Boundary terms in a cluster bound for the t–J model on the square bilayer at n = 3/4

Spin-½ electrons move on an infinite two-dimensional lattice with sites A and B in each cell, and the operators c are projected so that no site is doubly occupied. Each cell's bonds, with the far end's cell offset in brackets, are of two types:
  α: A–A(1,0), B–B(1,0), A–A(0,1), B–B(0,1)
  β (between the layers): A–B
Each site has five bonds.

  H = Σ_bonds [−t T_ij + J(S_i·S_j − (1/4) n_i n_j)],

with T_ij = Σ_σ (c†_iσ c_jσ + h.c.), n_i = n_i↑ + n_i↓ and S_i the spin at i. Here t = 1 and J = 1.5. There are n = 3/4 electrons per site, or 3/2 per cell, and e is the ground-state energy per site.

Take the cluster A00 B00 A01 B01 A10 B10, with sites numbered 1 to 6 in that order. Sites are named by position, so B10 is site B of cell (1,0). Which equalities between the means of equivalent operators raise its lower bound on e most, starting from equal weights?

Bounds are rounded outwards (lower ones down, upper ones up). Gaps and percentages come from the printed numbers.

Averaging a ground state over the lattice's symmetries keeps its energy and gives equivalent terms equal means. All sites are equivalent. So if a cluster operator h has the same total coefficient, for each type of term, as one cell of H − μ Σ n_i, then 2e − 1.5μ = ⟨h⟩, which is at least the lowest level λ of h over all sectors of particle number and Sᶻ. Each bound has its own best μ, and a cluster's means refer to a mixture of the lowest states of h with the right density. The cluster has the bonds α 13 15 24 26, β 12 34 56. Equal weights give
  h = −(T_13 + T_15 + T_24 + T_26) − (1/3)(T_12 + T_34 + T_56) + 1.5(S_1·S_3 + S_1·S_5 + S_2·S_4 + S_2·S_6) − 0.375(n_1 n_3 + n_1 n_5 + n_2 n_4 + n_2 n_6) + 0.5(S_1·S_2 + S_3·S_4 + S_5·S_6) − 0.125(n_1 n_2 + n_3 n_4 + n_5 n_6) − μ[(1/3)(n_1 + n_2 + n_3 + n_4 + n_5 + n_6)],
and e ≥ −2.5165 at μ ≈ −0.54. The largest sector has 90 states. Some of the means that should agree are (uncertified)
  S_1·S_2 −0.077, S_3·S_4 −0.160;
  n_1 n_2 0.645, n_3 n_4 0.567;
  n_1 0.793, n_3 0.728.

Upper bounds come from trial states. Uncorrelated sites, filled at random, have energy −135/256. A Fermi sea with one fixed spin direction on each site in a doubled cell (a net spin of 0.12 per site, densities that differ by up to 0.68 on equivalent sites) gives e ≤ −1.3137. Separate strips holding 4/5 of the bonds, in matrix-product states of bond dimension 120, give e ≤ −1.5951. A gap is the distance from a lower bound to −1.5951, relative to the energy −135/256 + 1.5951 ≈ 1.0678 gained over the uncorrelated sites.

If operators F and G are equivalent in the lattice, a multiple of F − G may be added to h, and the best one forces ⟨F⟩ = ⟨G⟩. Below, operators are averaged over the permutations generated by (3 5)(4 6) and (1 2)(3 4)(5 6). We write S_ij = ½ c†_i σ c_j + h.c. (σ being the Pauli matrices). For the five types of operator whose means disagree most, among simple ones on up to three orbitals, imposing just the most violated relation gives
  S_1·S_2 − S_3·S_4, with mean 0.083: e ≥ −2.5061;
  n_1 n_2 − n_3 n_4, with mean 0.078: e ≥ −2.5104;
  n_3 S_1·S_2 − n_1 S_3·S_4, with mean 0.071: e ≥ −2.5050;
  n_1 − n_3, with mean 0.065: e ≥ −2.5081;
  n_1 T_24 − n_3 T_24, with mean 0.049: e ≥ −2.5082.
Each step below makes such trials and keeps the best, reoptimizing all coefficients. An arrow is a translation, and ~ another symmetry.
step | F | G | their sites | ⟨F⟩, ⟨G⟩ before | both after | lower bound | its rise as a share of the starting gap
1 | n_3 S_1·S_2 | n_1 S_3·S_4 | A01 A00 B00 ~ A00 A01 B01 | −0.060, −0.131 | −0.042 | −2.5050 | 1.2%
2 | n_1 | n_3 | A00 → A01 | 0.806, 0.722 | 0.750 | −2.4894 | 1.7%
3 | S_3·S_12 | S_1·S_34 | A01 A00 B00 ~ A00 A01 B01 | −0.007, −0.035 | −0.019 | −2.4788 | 1.2%
4 | S_1·S_23 | S_3·S_14 | A00 B00 A01 ~ A01 A00 B01 | −0.012, −0.031 | −0.022 | −2.4771 | 0.2%
5 | n_3 T_14 | n_1 T_23 | A01 A00 B01 ~ A00 B00 A01 | −0.013, −0.019 | −0.017 | −2.4766 | 0.1%
6 | n_1 S_2·S_4 | n_3 S_2·S_4 | A00 B00 B01 ~ A01 B00 B01 | −0.232, −0.236 | −0.233 | −2.4764 | 0.02%

Steps 1, 3, 4, 5 and 6 bring in operators that h did not contain. Rounded to three decimals, the final certificate, at μ = −0.291, adds to h
  1.217(n_3 S_1·S_2 − n_1 S_3·S_4) + 0.736(n_1 − n_3) + 1.39(S_3·S_12 − S_1·S_34) + 0.407(S_1·S_23 − S_3·S_14) + 0.327(n_3 T_14 − n_1 T_23) + 0.241(n_1 S_2·S_4 − n_3 S_2·S_4).
With 0, 1, 2, … electrons the lowest levels are about 0.00, −1.59, −3.04, −3.73, −4.516, −4.516, −4.516. The proved minimum gives e ≥ [−4.5162 − 0.291 × 1.5]/2 ≥ −2.4764.

Optimizing the weights of H's terms imposes 4 relations and gives −2.4827. Whole families add to that:
family | more relations | lower bound | share of that gap closed
+ S_k·S_ij | 3 | −2.4764 | 0.7%
+ n_k S_i·S_j | 3 | −2.4801 | 0.3%
+ n_k T_ij | 3 | −2.4807 | 0.2%
+ the families on up to three orbitals together | 10 | −2.4743 | 0.9%
The single families' largest mismatches at the optimized weights are S_3·S_24 −0.006 against S_1·S_24 −0.020; n_3 S_1·S_2 −0.063 against n_1 S_3·S_4 −0.074; n_1 T_34 0.072 against n_3 T_12 0.064.
The family n_k n_i n_j, with one relation, gains next to nothing alone and has no row. The last row took 0.3 s from a warm start, and the six chosen relations reach 95% of its gain over their starting point.

The gap 0.8792 of the best bound splits among the terms of H by the difference of their uncertified means:
term | coefficient per site | mean in the bound | in the best trial state | part of the gap
T_ij on α bonds | −2 | 0.488 | 0.205 | 0.566
S_i·S_j on α bonds | 3 | −0.301 | −0.131 | 0.510
n_i n_j on α bonds | −0.75 | 0.502 | 0.554 | −0.039
T_ij on β bonds | −0.5 | 0.090 | 0.205 | −0.058
S_i·S_j on β bonds | 0.75 | −0.089 | −0.220 | −0.098
n_i n_j on β bonds | −0.1875 | 0.573 | 0.586 | −0.002

Result: −2.4743 ≤ e ≤ −1.5951, a gap of 82%. The lower bound comes from adding the families on up to three orbitals together, by a separate certificate that is not shown. The best mean-field energy found, −1.3137, is too high by 0.2814 to 1.1606.